Three lower bounds compared for a linear-plus-quadratic potential in three dimensions

(a) A particle in three dimensions has H = −∇² + V with V = r²/10 + r/4 (ħ²/2m = 1). E₀ is its lowest energy with angular momentum ℓ = 1. Bound E₀ by a solvable potential, by a factorization and by Temple's inequality.
(b) As in (a), with V = r²/10 + 2r.

Bounds are rounded outwards (lower ones down, upper ones up), and energy variances are rounded up. Gaps, percentages and ratios of misses come from the rounded numbers as printed.

(a) Writing ψ = rYf(r), with Y a spherical harmonic, makes f a radial function in 5 dimensions, with ∇²f = f″ + 4f′/r and weight r⁴.

The isotonic potential V₀ = 25r²/256 − 63/(64r²) has levels eₙ = (5/16)(4n + 17/4). Since
  r²(V − V₀ − 3/4) = 3r⁴/1280 + r³/4 − 3r²/4 + 63/64 = (r − 2)²(3r²/1280 + 83r/320 + 479/2240) + (9/140)(r − 17/12)² ≥ 0
min–max gives E₀ ≥ 85/64 + 3/4 = 133/64.

For real W(r), integrating ‖f′ + Wf‖² by parts gives H = A†A + U, with A = d/dr + W and U = V + div W − W², where div W = W′ + 4W/r (it is enough to treat f that vanish near r = 0). As A†A ≥ 0, E₀ ≥ inf U, and a number lies under U if the difference can be written with no negative term. With W = br + a, U = (1/10 − b²)r² + (1/4 − 2ab)r + 5b − a² + 4a/r, and inf U is largest near a = 0.176 and b = 0.316. For W = 31r/100 + 9/50,
  div W = 31/20 + 18/(25r) and W² = 961r²/10000 + 279r/2500 + 81/2500
  U = 39r²/10000 + 173r/1250 + 1897/1250 + 18/(25r)
  r(U − 54/25) = 39r³/10000 + 173r²/1250 − 803r/1250 + 18/25 = (39/10000)r(r − 2)² + (77/500)(r − 47/22)² + 377/22000 ≥ 0
so E₀ ≥ 54/25 = 2.16.

Let E₁ be the next level in this sector. With the same comparison to V₀ = 25r²/256 − 63/(64r²), min–max gives E₁ ≥ 165/64 + 3/4 = 213/64 > 33/10. If E₁ ≥ ρ, then (H − E₀)(H − ρ) ≥ 0, so a state of mean energy η < ρ and variance σ² gives Temple's bounds η − σ²/(ρ − η) ≤ E₀ ≤ η.

For f = (1 + 4r)φ with φ = e^(−3r/2), (H − 2)f = (2r³/5 + 11r²/10 − 67r/4 + 127/4 − 10/r)φ. Averaging over the normalized φ², ⟨rⁿ⁺¹⟩/⟨rⁿ⟩ = (n + 5)/3, so ⟨1/r²⟩ = 3/4, ⟨1/r⟩ = 3/4, ⟨r⟩ = 5/3, ⟨r²⟩ = 10/3, ⟨r³⟩ = 70/9, ⟨r⁴⟩ = 560/27, ⟨r⁵⟩ = 560/9 and ⟨r⁶⟩ = 5600/27. Then
  ‖f‖² = ⟨16r² + 8r + 1⟩ = 160/3 + 40/3 + 1 = 203/3
  (f, (H − 2)f) = ⟨8r⁴/5 + 24r³/5 − 659r²/10 + 441r/4 − 33/4 − 10/r⟩ = 896/27 + 112/3 − 659/3 + 735/4 − 33/4 − 15/2 = 509/27
  ‖(H − 2)f‖² = ⟨4r⁶/25 + 22r⁵/25 − 1219r⁴/100 − 229r³/20 + 27393r²/80 − 8685r/8 + 21489/16 − 635/r + 100/r²⟩ = 896/27 + 2464/45 − 34132/135 − 1603/18 + 9131/8 − 14475/8 + 21489/16 − 1905/4 + 75 = 2861/144
so η = 2 + (509/27)/(203/3) = 4163/1827 and σ² = (2861/144)/(203/3) − (509/1827)² < 0.216. Thus E₀ ≥ 4163/1827 − 0.216/(33/10 − 4163/1827) > 2.067.

So 2.160 ≤ E₀ ≤ 2.279, a gap of 5.4% of the height above the bottom of the well. Numerically (uncertified) E₀ ≈ 2.2175. On the same scale the lower bounds 2.078, 2.160 and 2.067 miss it by 6.3%, 2.6% and 6.8%, and the upper by 2.8%. Here the factorization comes 0.1395/0.0575 ≈ 2.4 times closer than the solvable potential.

(b) The Coulomb potential V₀ = −6/r has levels eₙ = −9/(n + 2)². Since
  r(V − V₀ − 36/5) = r³/10 + 2r² − 36r/5 + 6 = (r − 3/2)²(r/10 + 37/80) + (147/80)(r − 23/14)² ≥ 0
min–max gives E₀ ≥ −9/4 + 36/5 = 99/20.

With W = br + a, U = (1/10 − b²)r² + (2 − 2ab)r + 5b − a² + 4a/r, and inf U is largest near a = 0.841 and b = 0.316. For W = 3r/10 + 9/10,
  div W = 3/2 + 18/(5r) and W² = 9r²/100 + 27r/50 + 81/100
  U = r²/100 + 73r/50 + 69/100 + 18/(5r)
  r(U − 21/4) = r³/100 + 73r²/50 − 114r/25 + 18/5 = (361/250)(r − 30/19)² + r³/100 + 2r²/125 ≥ 0
so E₀ ≥ 21/4 = 5.25.

The Coulomb potential V₀ = −8/r has levels eₙ = −16/(n + 2)². Since
  r(V − V₀ − 25/3) = r³/10 + 2r² − 25r/3 + 8 = (r − 5/3)²(r/10 + 1/3) + 2(r − 15/8)² + 37/864 ≥ 0
min–max gives E₁ ≥ −16/9 + 25/3 = 59/9.

For f = (1 + 4r)φ with φ = e^(−2r), (H − 6)f = (2r³/5 + 81r²/10 − 38r + 38 − 8/r)φ. Averaging over the normalized φ², ⟨rⁿ⁺¹⟩/⟨rⁿ⟩ = (n + 5)/4, so ⟨1/r²⟩ = 4/3, ⟨1/r⟩ = 1, ⟨r⟩ = 5/4, ⟨r²⟩ = 15/8, ⟨r³⟩ = 105/32, ⟨r⁴⟩ = 105/16, ⟨r⁵⟩ = 945/64 and ⟨r⁶⟩ = 4725/128. Then
  ‖f‖² = ⟨16r² + 8r + 1⟩ = 30 + 10 + 1 = 41
  (f, (H − 6)f) = ⟨8r⁴/5 + 164r³/5 − 1439r²/10 + 114r + 6 − 8/r⟩ = 21/2 + 861/8 − 4317/16 + 285/2 + 6 − 8 = −179/16
  ‖(H − 6)f‖² = ⟨4r⁶/25 + 162r⁵/25 + 3521r⁴/100 − 2926r³/5 + 10266r²/5 − 15088r/5 + 2052 − 608/r + 64/r²⟩ = 189/32 + 15309/160 + 73941/320 − 30723/16 + 15399/4 − 3772 + 2052 − 608 + 256/3 = 18767/960
so η = 6 + (−179/16)/41 = 3757/656 and σ² = (18767/960)/41 − (179/656)² < 0.403. Thus E₀ ≥ 3757/656 − 0.403/(59/9 − 3757/656) > 5.24.

So 5.25 ≤ E₀ ≤ 5.73, a gap of 8.5% of the height above the bottom of the well. Numerically (uncertified) E₀ ≈ 5.669. On the same scale the lower bounds 4.95, 5.25 and 5.24 miss it by 13%, 7.4% and 7.6%, and the upper by 1.1%.